Stacking of close-packed layers, with J₁, J₂, J₃, J₄, J₅, K and L

An infinite stack of close-packed layers has each layer in position A, B or C, unlike the one below. Let σᵢ = +1 if the step to layer i is A→B, B→C or C→A, and −1 otherwise. The energy is the sum over i of w = −J₁σᵢ₋₁σᵢ − J₂σᵢ₋₂σᵢ − J₃σᵢ₋₃σᵢ − J₄σᵢ₋₄σᵢ − J₅σᵢ₋₅σᵢ − Kσᵢ₋₄σᵢ₋₃σᵢ₋₁σᵢ − Lσᵢ₋₅σᵢ₋₄σᵢ₋₁σᵢ. Bound the least energy per layer, E₀, over all sequences, for (J₁, J₂, J₃, J₄, J₅, K, L) = (−5, −2, −3, −1, −1, −2, −3), (−1, −1, −3, −2, 1, −2, −1) and (−5, 5, −2, −4, 4, −3, 2).

Call a layer h if its two neighbours have the same position, and c otherwise. Then σ changes sign exactly at the h layers, so the letters fix every term. A sequence is a walk v → v′ on 16 states, the last four symbols, and w(x) is the cost of appending x. For any function u, u(v′) − u(v) telescopes, so E₀ ≥ min [w + u(v′) − u(v)] over all steps. Any cycle's mean cost is an upper bound, and the best u reaches the minimum mean cycle.

For (−5, −2, −3, −1, −1, −2, −3), no step is cheaper than appending h to cccc, so E₀ ≥ −5 − 2 − 3 − 1 − 1 − 2 − 3 = −17. Howard's policy iteration chooses one step p from each state, at first the cheapest. It keeps the best cycle, reroutes the states that miss it, and solves u(v) = w − (cycle mean) + u(v′) along p. The next round takes the steps of least w + u(v′). The table gives each round's p, after rerouting, and its u.

v | w(c) | w(h) | p₁ | u₁ | p₂ | u₂ | p₃ | u₃ | p₄ | u₄ | p₅ | u₅
cccc | 17 | −17 | h | −34 | h | −14 | h | −20 | h | −94/7 | h | −38/3
ccch | 3 | −3 | h | −18 | h | 0 | h | −6 | h | 0 | h | 2/3
cchc | 7 | −7 | h | −16 | h | 0 | h | 0 | h | 32/7 | h | 16/3
cchh | 13 | −13 | h | −16 | h | 0 | h | −6 | h | −4/7 | h | 0
chcc | 9 | −9 | h | −24 | h | −4 | h | −4 | h | −10/7 | h | −2/3
chch | 3 | −3 | h | −10 | h | 4 | h | 4 | h | 8 | h | 26/3
chhc | 7 | −7 | h | −22 | h | −4 | h | −4 | h | 2/7 | h | 4/3
chhh | 5 | −5 | h | −4 | c | 10 | h | 4 | h | 62/7 | h | 28/3
hccc | 9 | −9 | h | −26 | h | −6 | h | −12 | h | −38/7 | h | −14/3
hcch | −1 | 1 | c | −16 | c | 2 | c | 2 | h | 4 | h | 14/3
hchc | 3 | −3 | h | −12 | c | 2 | c | 2 | c | 36/7 | c | 6
hchh | 5 | −5 | h | −8 | c | 4 | c | 4 | h | 52/7 | h | 8
hhcc | 5 | −5 | h | −20 | h | 0 | h | 0 | c | 22/7 | h | 10/3
hhch | −5 | 5 | c | −16 | c | 0 | c | 0 | c | 26/7 | c | 14/3
hhhc | −1 | 1 | c | −20 | c | 2 | c | 2 | c | 40/7 | c | 6
hhhh | 1 | −1 | h | 0 | c | 6 | c | 6 | c | 72/7 | c | 32/3

Gaps are relative to the full range of the energy per layer, from the minimum to the maximum mean cycle, 62/3.
Round 1: repeating (h) = 2H gives E₀ ≤ −1. The worst step, hhhh → hhhc, gives E₀ ≥ 1 − 20 = −19, a gap of 87%.
Round 2: repeating (hhchcchc) = 8H gives E₀ ≤ −3. The worst step, chhh → hhhh, gives E₀ ≥ −5 + 6 − 10 = −9, a gap of 29%.
Round 3: repeating (hhchcchc) = 8H gives E₀ ≤ −3. A worst step, hcch → cchh, gives E₀ ≥ 1 − 6 − 2 = −7, a gap of 19%.
Round 4: repeating (hhhccch) = 7H gives E₀ ≤ −25/7. The worst step, hhcc → hcch, gives E₀ ≥ −5 + 4 − 22/7 = −29/7, a gap of 2.8%.
Round 5: repeating (hhcchh) = 18R gives E₀ ≤ −11/3. Take u = u₅. Then no excess Δ = w + u(v′) − u(v) + 11/3 is negative:

v | u | Δ(c) | Δ(h)
cccc | −38/3 | 62/3 | 0
ccch | 2/3 | 34/3 | 0
cchc | 16/3 | 14/3 | 0
cchh | 0 | 18 | 0
chcc | −2/3 | 26/3 | 0
chch | 26/3 | 4 | 0
chhc | 4/3 | 38/3 | 0
chhh | 28/3 | 16/3 | 0
hccc | −14/3 | 14/3 | 0
hcch | 14/3 | 10/3 | 0
hchc | 6 | 0 | 10/3
hchh | 8 | 2 | 0
hhcc | 10/3 | 2/3 | 0
hhch | 14/3 | 0 | 12
hhhc | 6 | 0 | 10/3
hhhh | 32/3 | 0 | 8/3

Δ vanishes along hhhh → hhhc → hhcc → hcch → cchh → chhh → hhhh, which repeats (cchhhh), the polytype 18R with layers ABCACACABCBCBCABAB, so E₀ = (J₁ − J₂ + J₃ − J₄ + J₅ + K + L)/3 = −11/3. No other cycle ties. A cheapest fault, …(cchhhh) ccchhhh (cchhhh)…, pays 2/3 on hhcc → hccc. Now vary J₂ alone. As E₀ is concave, certificates at the crossings and limits (not shown) prove the whole table.

a ground state | E₀ | range
(ch) = 4H | 2 + J₂ | J₂ ≤ −17/2
(chchh) = 10H | (3J₂ − 7)/5 | −17/2 ≤ J₂ ≤ −6
(cchchhch) = 8H | (J₂ − 4)/2 | −6 ≤ J₂ ≤ −14/5
(cchhhh) = 18R | (−13 − J₂)/3 | −14/5 ≤ J₂ ≤ −1
(ccchhhh) = 7H | (−31 − 3J₂)/7 | −1 ≤ J₂ ≤ 5/2
(h) = 2H | −3 − J₂ | J₂ ≥ 5/2

For (−1, −1, −3, −2, 1, −2, −1), no step is cheaper than appending h to cccc, so E₀ ≥ −1 − 1 − 3 − 2 + 1 − 2 − 1 = −9.

v | w(c) | w(h) | p₁ | u₁
cccc | 9 | −9 | h | −4
ccch | −1 | 1 | c | 2
cchc | 1 | −1 | h | 0
cchh | 7 | −7 | h | −2
chcc | 3 | −3 | h | −2
chch | −3 | 3 | c | −2
chhc | −1 | 1 | c | 0
chhh | 1 | −1 | h | 2
hccc | 9 | −9 | h | −4
hcch | −5 | 5 | c | −2
hchc | −3 | 3 | c | −2
hchh | 7 | −7 | h | −2
hhcc | −1 | 1 | c | −2
hhch | −3 | 3 | c | −2
hhhc | −1 | 1 | c | 0
hhhh | −3 | 3 | c | 0

Round 1: repeating (hcchc) = 15R gives E₀ ≤ −3. Take u = u₁. Then no excess Δ = w + u(v′) − u(v) + 3 is negative:

v | u | Δ(c) | Δ(h)
cccc | −4 | 12 | 0
ccch | 2 | 0 | 0
cchc | 0 | 2 | 0
cchh | −2 | 12 | 0
chcc | −2 | 4 | 0
chch | −2 | 0 | 6
chhc | 0 | 0 | 2
chhh | 2 | 2 | 0
hccc | −4 | 12 | 0
hcch | −2 | 0 | 8
hchc | −2 | 0 | 6
hchh | −2 | 12 | 0
hhcc | −2 | 0 | 4
hhch | −2 | 0 | 6
hhhc | 0 | 0 | 2
hhhh | 0 | 0 | 6

Δ vanishes along chch → hchc → chcc → hcch → cchc → chch, which repeats (cchch), the polytype 15R with layers ABCACBCABACABCB, so E₀ = (3J₂ + 3J₃ + 3L − J₁ − J₄ − 5J₅ − K)/5 = −3. The only other such cycle, (ccchhhh) = 7H, shares no state with it, so there is no residual entropy. Now vary J₄ alone.

a ground state | E₀ | range
(ccch) = 8H | (1 + 2J₄)/2 | J₄ ≤ −15/4
(ccchhhh) = 7H | (J₄ − 19)/7 | −15/4 ≤ J₄ ≤ −2
(cchch) = 15R | (−17 − J₄)/5 | −2 ≤ J₄ ≤ 7/4
(ch) = 4H | −2 − J₄ | J₄ ≥ 7/4

For (−5, 5, −2, −4, 4, −3, 2), no step is cheaper than appending h to hchh, so E₀ ≥ −5 − 5 − 2 − 4 − 4 − 3 − 2 = −25.

v | w(c) | w(h) | p₁ | u₁ | p₂ | u₂ | p₃ | u₃ | p₄ | u₄
cccc | 3 | −3 | h | −20 | h | 25 | h | 22/5 | h | 22/5
ccch | 9 | −9 | h | −20 | h | 37/2 | h | −12/5 | h | −12/5
cchc | −1 | 1 | c | −30 | c | 28 | h | 12/5 | h | 12/5
cchh | 13 | −13 | h | −14 | c | 18 | h | −16/5 | h | −16/5
chcc | −3 | 3 | c | −32 | c | 39/2 | c | −4/5 | c | −4/5
chch | 3 | −3 | h | −26 | h | −9 | h | −42/5 | h | −42/5
chhc | −7 | 7 | c | −40 | h | −9/2 | h | −18/5 | h | −18/5
chhh | 7 | −7 | h | −4 | c | 0 | h | 0 | h | 0
hccc | 15 | −15 | h | −32 | h | 13 | h | −38/5 | h | −38/5
hcch | 5 | −5 | h | −16 | c | 85/2 | h | 8/5 | h | 8/5
hchc | −5 | 5 | c | −34 | c | 24 | h | 32/5 | c | 4
hchh | 25 | −25 | h | −26 | h | −31/2 | h | −76/5 | h | −76/5
hhcc | −7 | 7 | c | −36 | c | 31/2 | c | −24/5 | c | −24/5
hhch | 15 | −15 | h | −38 | h | −21 | h | −102/5 | h | −102/5
hhhc | 5 | −5 | h | −40 | h | −33/2 | h | −78/5 | h | −78/5
hhhh | 3 | −3 | h | 0 | c | −4 | c | −14/5 | c | −14/5

Gaps are relative to the full range, 98/5.
Round 1: repeating (h) = 2H gives E₀ ≤ −3. The worst step, hhhh → hhhc, gives E₀ ≥ 3 − 40 = −37, a gap of 173%.
Round 2: repeating (chhh) = 8H gives E₀ ≤ −19/2. The worst step, cchc → chch, gives E₀ ≥ 1 − 9 − 28 = −36, a gap of 135%.
Round 3: repeating (hchhh) = 15R gives E₀ ≤ −49/5. The worst step, hchc → chcc, gives E₀ ≥ −5 − 4/5 − 32/5 = −61/5, a gap of 12%.
Round 4: repeating (hchhh) = 15R gives E₀ ≤ −49/5. Take u = u₄. Then no excess Δ = w + u(v′) − u(v) + 49/5 is negative:

v | u | Δ(c) | Δ(h)
cccc | 22/5 | 64/5 | 0
ccch | −12/5 | 118/5 | 0
cchc | 12/5 | 28/5 | 0
cchh | −16/5 | 112/5 | 0
chcc | −4/5 | 0 | 76/5
chch | −42/5 | 126/5 | 0
chhc | −18/5 | 8/5 | 0
chhh | 0 | 6/5 | 0
hccc | −38/5 | 184/5 | 0
hcch | 8/5 | 78/5 | 0
hchc | 4 | 0 | 12/5
hchh | −76/5 | 232/5 | 0
hhcc | −24/5 | 0 | 116/5
hhch | −102/5 | 246/5 | 0
hhhc | −78/5 | 128/5 | 0
hhhh | −14/5 | 0 | 34/5

Δ vanishes along hhhh → hhhc → hhch → hchh → chhh → hhhh, which repeats (chhhh), the polytype 15R with layers ABCBCBCACACABAB, so E₀ = (3J₁ − J₂ − J₃ + 3J₄ − 5J₅ − K − L)/5 = −49/5. No other cycle ties. A cheapest fault, …(chhhh) chhhchhhh (chhhh)…, pays 6/5 on chhh → hhhc. Now vary J₃ alone.

a ground state | E₀ | range
(h) = 2H | J₃ − 1 | J₃ ≤ −23/3
(chhhh) = 15R | (−51 − J₃)/5 | −23/3 ≤ J₃ ≤ −1
(chhh) = 8H | (−21 − J₃)/2 | −1 ≤ J₃ ≤ 23
(c) = 3C | 1 − J₃ | J₃ ≥ 23